One qubit and two modes with anisotropic coupling

With Pauli matrices X, Y, Z and untruncated oscillators a and b, in units of a's quantum,
H = 1.5Z + a†a + 1.5b†b + [(0.8X − 0.4iY)a† + h.c.] + [(0.5X − 0.25iY)b† + h.c.].
Bound the ground energy E from below, by sums of squares and by constraints on the ground state's moments.

Bounds are rounded outwards (lower ones down, upper ones up). Gaps and percentages come from the printed numbers, unless stated otherwise.

H is real and commutes with Z(−1)^(a†a + b†b). A Ritz state with up to 8 quanta gives E ≤ −1.59425035, which is S ≈ 0.0943 below the uncoupled level at −1.500. Dropping the squares A†A with A = 0.8X − 0.4iY + a and 1.5A†A with A = (1/3)X − (1/6)iY + b leaves −121/120 + (52/75)Z, so E ≥ −1.7017, a gap of 1.1 S.

Any other squares A†A may be dropped too, if what remains acts on the qubit alone. Letting A combine a, a†, b, b† and qubit operators of the same symmetry gives −1.5998, closing 95% of that gap. Further terms in A, the best pair first:
Za and Za†: −1.5963, 98% closed (in their place, the pair with Zb would reach about −1.5985).
Zb and Zb†: −1.5959, 98% closed.

Pruned and rounded, such a certificate is H = R + Σ Qᵢⱼvᵢ†vⱼ, with Q positive semidefinite and given by its lower triangle:
v = (X, iY, a, b, b†, Za, Za†),
Q = [0.686; −0.75, 0.869; 0.001, −0.001, 0.002; 0.448, −0.304, 0, 1.491; 0.052, −0.054, 0, 0, 0.009; −0.499, 0.697, 0, 0.018, −0.006, 0.961; −0.1, 0.102, 0, 0.006, −0.018, 0, 0.037].
Expanding reproduces H's terms with oscillators, here up to adjoints:
Xa: 0.001 + 0.697 + 0.102 = 0.8
iYa: 0.499 − 0.1 + 0.001 = 0.4
Xb: 0.448 + 0.052 = 0.5
iYb: 0.304 − 0.054 = 0.25
a†a: 0.002 + 0.961 + 0.037 = 1
b†b: 1.491 + 0.009 = 1.5
Zab: 0.006 − 0.006 = 0
Zb†a: 0.018 − 0.018 = 0
What remains is R = −1.601, so E ≥ −1.601. This short version closes 94% of the first gap.

Allowing every A that is linear in the oscillators is the same as minimizing ⟨H⟩ over moments of degree 2 with all ⟨A†A⟩ ≥ 0, and gives −1.5959. An eigenstate also has ⟨[H, O]⟩ = 0, which that optimum violates. Of the most violated cases, these four gain most, with shares from unrounded bounds:
[H, Xa] = −0.8 − 0.4Z − Xa + 3iYa + 0.8(Za² − Za†a) + 0.5(Zab − Zb†a) has the mean 0.0046. Imposed alone, it closes under 1% of what is left.
[H, iYa] = −0.4 − 0.8Z + 3Xa − iYa − 1.6(Za² + Za†a) − Zab − Zb†a has the mean 0.0046. Imposed alone, it closes under 1% of what is left.
[H, Xb] = −0.5 − 0.25Z − 1.5Xb + 3iYb + 0.8(Zab − Za†b) + 0.5(Zb² − Zb†b) has the mean 0.0021. Imposed alone, it closes under 1% of what is left.
[H, iYb] = −0.25 − 0.5Z + 3Xb − 1.5iYb − 1.6(Zab + Za†b) − Zb² − Zb†b has the mean 0.0021. Imposed alone, it closes under 1% of what is left.
A ground state has ⟨O†[H, O]⟩ ≥ 0 as well, since O cannot lower its energy. The cases that limit the fourth moments are
O = a²: ⟨1.6Xa†²a − 0.8iYa†²a + 2a†²a²⟩ ≤ 0.
O = ab: ⟨0.5Xa†b†a − 0.25iYa†b†a + 0.8Xa†b†b − 0.4iYa†b†b + 2.5a†b†ab⟩ ≤ 0.
O = b²: ⟨Xb†²b − 0.5iYb†²b + 3b†²b²⟩ ≤ 0.

In the table O runs over the products whose commutator fits the degree, and ⟨Oᵢ†[H, Oⱼ]⟩ is a positive matrix.
constraints | moments | lower bound | gap/S | time
degree 2: squares | 17 | −1.5959 | 0.017 | 8 ms
and [H, O] | 17 | −1.59493 | 0.0072 | 9 ms
and O†[H, O] | 17 | −1.59493 | 0.0072 | 20 ms
degree 4: squares alone | 75 | −1.5959 | 0.017 | 20 ms
and O†[H, O] for O = a², ab, b² | 75 | −1.594270 | 2.1e-4 | 30 ms
and [H, O] | 75 | −1.5942583 | 8.4e-5 | 30 ms
and O†[H, O] | 75 | −1.59425037* | 2.1e-7 | 60 ms
*Proved, but the solver was too inaccurate to tell whether these constraints give more.
Squares of degree 4 alone gain nothing, as their quartic terms cannot cancel. The solver's residuals are bounded with the ground state's ‖aᵏψ‖ ≤ 1.2ᵏ and ‖bᵏψ‖ ≤ 0.5ᵏ, which follow from taking those powers for O. Maximizing ⟨H⟩ under the last row's constraints gives E ≤ −1.5942499 with no trial state.

With ⟨H⟩ held below the Ritz bound, the sixth row encloses these moments of the equal mixture of ground states:
moment | first row's optimum (uncertified) | proved
⟨Z⟩ | −0.920 | [−0.9229, −0.9228]
⟨Xa⟩ | −0.233 | [−0.2243, −0.2241]
⟨iYa⟩ | 0.134 | [0.1308, 0.1309]
⟨Xb⟩ | −0.109 | [−0.1060, −0.1059]
⟨iYb⟩ | 0.066 | [0.0646, 0.0647]
⟨a²⟩ | 0.240 | [0.2316, 0.2318]
⟨a†a⟩ | 0.097 | [0.0897, 0.0898]
⟨b†b⟩ | 0.020 | [0.0187, 0.0188]